Exactly solvable pieces for the SU(4) Heisenberg model on the bilayer square lattice, J = (1, 1)

SU(4) spins, each with four colours, sit on the infinite bilayer square lattice. Its 2D cell has two sites (A1, A2), and A1(1,0) is A1 shifted by (1,0) cells. Each cell's five bonds form two symmetry classes:
class 1, J₁ = 1: A1–A1(1,0), A1–A1(0,1), A2–A2(1,0), A2–A2(0,1) (in a layer, making separate nets)
class 2, J₂ = 1: A1–A2 (rungs, making dimers)
H = Σ J Pᵢⱼ counts each bond once, and Pᵢⱼ swaps two sites' colours. Bound the ground-state energy per site, e.

Decimal bounds are rounded outwards (lower ones down, upper ones up). Gaps and percentages come from the printed numbers.

Let pₖ be the mean of ⟨P⟩ over class k. The classes have 2 and 1/2 bonds per site, so e = 2p₁ + (1/2)p₂. An operator inequality on a small piece, averaged over its symmetry copies, constrains p₁ and p₂ in any state. Minimizing e under such constraints gives a lower bound. A piece's sites are numbered as listed. The sum C of all swaps within a set equals Σ (column − row) over the boxes of its Young diagram, which has at most four rows, and subsets' diagrams combine by the Littlewood–Richardson rule. Diagrams are given by row lengths, in the order of the C terms.

Single bonds allow −1 ≤ p₁, p₂ ≤ 1, so e ≥ −5/2, with the optimum p = (−1, −1).

Stars.
(a) On the five-arm star {A1, A2, A1(1,0), A1(−1,0), A1(0,1), A1(0,−1)}, P₁₂+P₁₃+P₁₄+P₁₅+P₁₆ = C(1…6) − C(2…6) has minimum −3, at [2,2,1,1] [2,2,1] (C = −5, −2) and [3,1³] [3,1,1] (C = −3, 0), and next −2, for example at [3,2,1] [3,2] (C = 0, 2). Its bonds 1–3, 1–4, 1–5, 1–6 (class 1) and 1–2 (class 2) give 4p₁ + p₂ ≥ −3, which the last optimum's −5 violates.
By (a), e = (1/2)(4p₁ + p₂) ≥ −3/2, now at p = (−1/2, −1).

Complete multipartite pieces gain nothing, as p = (−1/2, −1) still satisfies both inequalities kept for these pieces: 2p₁ + 2p₂ ≥ −4, from equal weights on the square {A1, A2(1,0), A2, A1(1,0)} (opposite corners first); and 4p₁ ≥ −4, from equal weights on the square {A1, A1(1,1), A1(1,0), A1(0,1)} (opposite corners first).

Trial states give upper bounds.
A group of n sites, antisymmetrized in n colours, has P = −1 inside. Between groups of n and m sites with s colours in common, ⟨P⟩ = s/(nm).
Colour {A1, A2} with 1,2 and {A1(0,1), A2(0,1)} with 3,4, and repeat by (1,1) and (1,−1). Then p₁ = 0 and p₂ = −1, so e ≤ −1/2 = −0.5.
Colour {A1, A2, A1(−1,0), A2(−1,0)} with 1,2,3,4, and repeat by (1,1) and (1,−1). Then p₁ = (2 × (−1) + 6 × 1/4)/8 = −1/16 and p₂ = −1, so e ≤ −5/8 = −0.625.
Random colours have e = 5/8, and the second state gains 5/4 on that.

Each row keeps the pieces above it, except in the last column. Gaps run from the exact fractions above to the −5/8 of the second state, relative to that gain.
pieces added | inequalities kept for these pieces (the strongest for each left side) | e ≥ | gap | e ≥ from these and single bonds
single bonds | 4 | −2.5000 | 150% | −2.5000
stars | 5 | −1.5000 | 70% | −1.5000
complete multipartite pieces | 2 | −1.5000 | 70% | −2.5000
Of the inequalities kept in all rows together, four aren't printed above, as no bound in the table needs them.

So −1.5000 ≤ e ≤ −0.6250. With e ≤ −5/8, single bonds and the lettered inequalities force p₁ ≤ −0.062. Separable pairs have p₁ ≥ 0, so there are entangled bonds in class 1.

Varying J₂ alone also uses:
  4p₁ ≥ −3, from equal weights on the four-arm star {A1, A1(1,0), A1(−1,0), A1(0,1), A1(0,−1)}
The bound is then a broken line:
J₂ | optimal p | e ≥
0 to 1 | (−3/4, 0) | −3/2
1 to 2 | (−1/2, −1) | −1 − (1/2)J₂